Lower bounds from smaller clusters, for charges (−1, +5, −2, −2) of masses (3, 1.5, 1.5, 1)

Four point charges move in continuous three-dimensional space, with H = Σ pᵢ²/2mᵢ + Σᵢ<ⱼ qᵢqⱼ/rᵢⱼ and ħ = 1. Particles 1 to 4 have charges −1, +5, −2, −2 and masses 3, 1.5, 1.5, 1. E is the bottom of the spectrum, at zero total momentum. Labels such as 12 name groups of particles. Bound E by splitting H.

Bounds are rounded outwards (lower ones down, upper ones up). Gaps, and percentages of them, come from the printed numbers.

If H is split into pieces, E is at least the sum of their ground energies. An attraction −g/r with kinetic energy νk²/2, where the momentum k is conjugate to the separation, has the ground energy −g²/(2ν). An isolated pair has ν = 1/mᵢ + 1/mⱼ:
attracting pairs | g | ν | energy alone
12 | 5 | 1 | −12.5
23 | 10 | 4/3 | −37.5
24 | 10 | 5/3 | −30

Drop the repulsions (13, 14, 34) and divide each particle's kinetic energy equally among its attractions. Rounded down, the pairs get ν₁₂ = 5/9; ν₂₃ = 8/9; ν₂₄ = 11/9, so E ≥ −½[25/(5/9) + 100/(8/9) + 100/(11/9)] ≥ −119.66. Better, particle 2 gives 0.3 to 12, 0.6 to 23 and 0.1 to 24. Then ν₁₂ = 8/15; ν₂₃ = ν₂₄ = 16/15, and E ≥ −½[25/(8/15) + 2 × 100/(16/15)] ≥ −117.19.

At zero total momentum p₁ can be eliminated, and any combination Σcₙpₙ with cⱼ − cᵢ = 1 (and c₁ = 0) is conjugate to the separation of i and j. A semidefinite program picks
k₁₂ = p₂ + 0.774p₃ + 0.762p₄, ν₁₂ = 0.765
k₂₃ = −0.343p₂ + 0.657p₃ − 0.066p₄, ν₂₃ = 1.242
k₂₄ = −0.24p₂ − 0.056p₃ + 0.76p₄, ν₂₄ = 1.527
To three decimals, Σνk² is 0.999p₂² + 0.999p₃² + 1.332p₄² + 0.665p₂·p₃ + 0.665p₂·p₄ + 0.665p₃·p₄, and twice the kinetic energy is p₂² + p₃² + 1.333p₄² + 0.667p₂·p₃ + 0.667p₂·p₄ + 0.667p₃·p₄. Unrounded, the latter minus the former is positive semidefinite. So E ≥ −½[25/0.765 + 100/1.242 + 100/1.527] ≥ −89.35.

A triple can also keep part of a repulsion. Each takes a positive part of the kinetic form, which fixes its three ν (rounded here, with their shares of the isolated values; the rest of each is spent in triples that lack that pair). Its energy is at least inf (hφ)/φ for its Hamiltonian h and any φ > 0 (Barta). Here log φ is a polynomial of 255 terms in compactified distances, and Bernstein expansions verify the infimum. With optimized shares:
123: potential −2.55/r₁₂ − 3.5/r₂₃ + 2/r₁₃, with ν₁₂ = 0.4438 (44%), ν₂₃ = 0.4766 (36%), ν₁₃ = 0.2666 (27%). Its pair 23 alone would have −12.85, and the triple is above −14.045.
124: potential −2.45/r₁₂ − 3.2/r₂₄ + 2/r₁₄, with ν₁₂ = 0.4529 (45%), ν₂₄ = 0.5731 (34%), ν₁₄ = 0.3738 (28%). Its pair 24 alone would have −8.934, and the triple is above −10.088.
234: potential −6.5/r₂₃ − 6.8/r₂₄ + 4/r₃₄, with ν₂₃ = 0.8472 (64%), ν₂₄ = 1.0752 (65%), ν₃₄ = 0.9009 (54%). Its pair 23 alone would have −24.94, and the triple is above −32.173.
So E ≥ −14.045 − 10.088 − 32.173 ≥ −56.31.

From above, 200 correlated Gaussians give E ≤ −55.31, in ball arithmetic. Relative to that energy:
pieces | E ≥ | gap | seconds
pairs, equal shares | −119.66 | 116% | –
pairs, tuned shares | −117.19 | 112% | –
pairs, mixed momenta | −89.35 | 62% | 0.03
triples | −56.31 | 1.8% | 68
Thus −56.31 ≤ E ≤ −55.31, from the row for triples. Triples close 97% of the gap that pairs leave.

The rest is uncertified. The triples' own trial energies add up to −56.14, so up to about 17% of their gap comes from bounding them, and the rest from the splitting. With the repulsions dropped, the best triples would give about −88.4. In the Gaussian state the repulsion is 5.84 (13), 4.98 (14) and 14.0 (34), or 73% of the pairs' gap of 34.04. Each triple's mean in that state exceeds its bound. The last column is the loss, relative to |E|, of the best splitting without that triple and its copies.
triple | mean | excess, over all copies | loss without it
123 | −13.719 | 0.326 | 14%
124 | −9.776 | 0.312 | 11%
234 | −31.825 | 0.348 | 30%

The relaxations' optimal ⟨1/r⟩, beside the Gaussian state's:
pairs | coupling | pairs' optimum | triples' optimum | Gaussians
12 | −5 | 6.54 | 3.8 | 3.54
13 | +2 | dropped | 2.9 | 2.92
14 | +2 | dropped | 2.4 | 2.49
23 | −10 | 8.05 | 6.9 | 6.92
24 | −10 | 6.55 | 4.9 | 4.85
34 | +4 | dropped | 3.4 | 3.50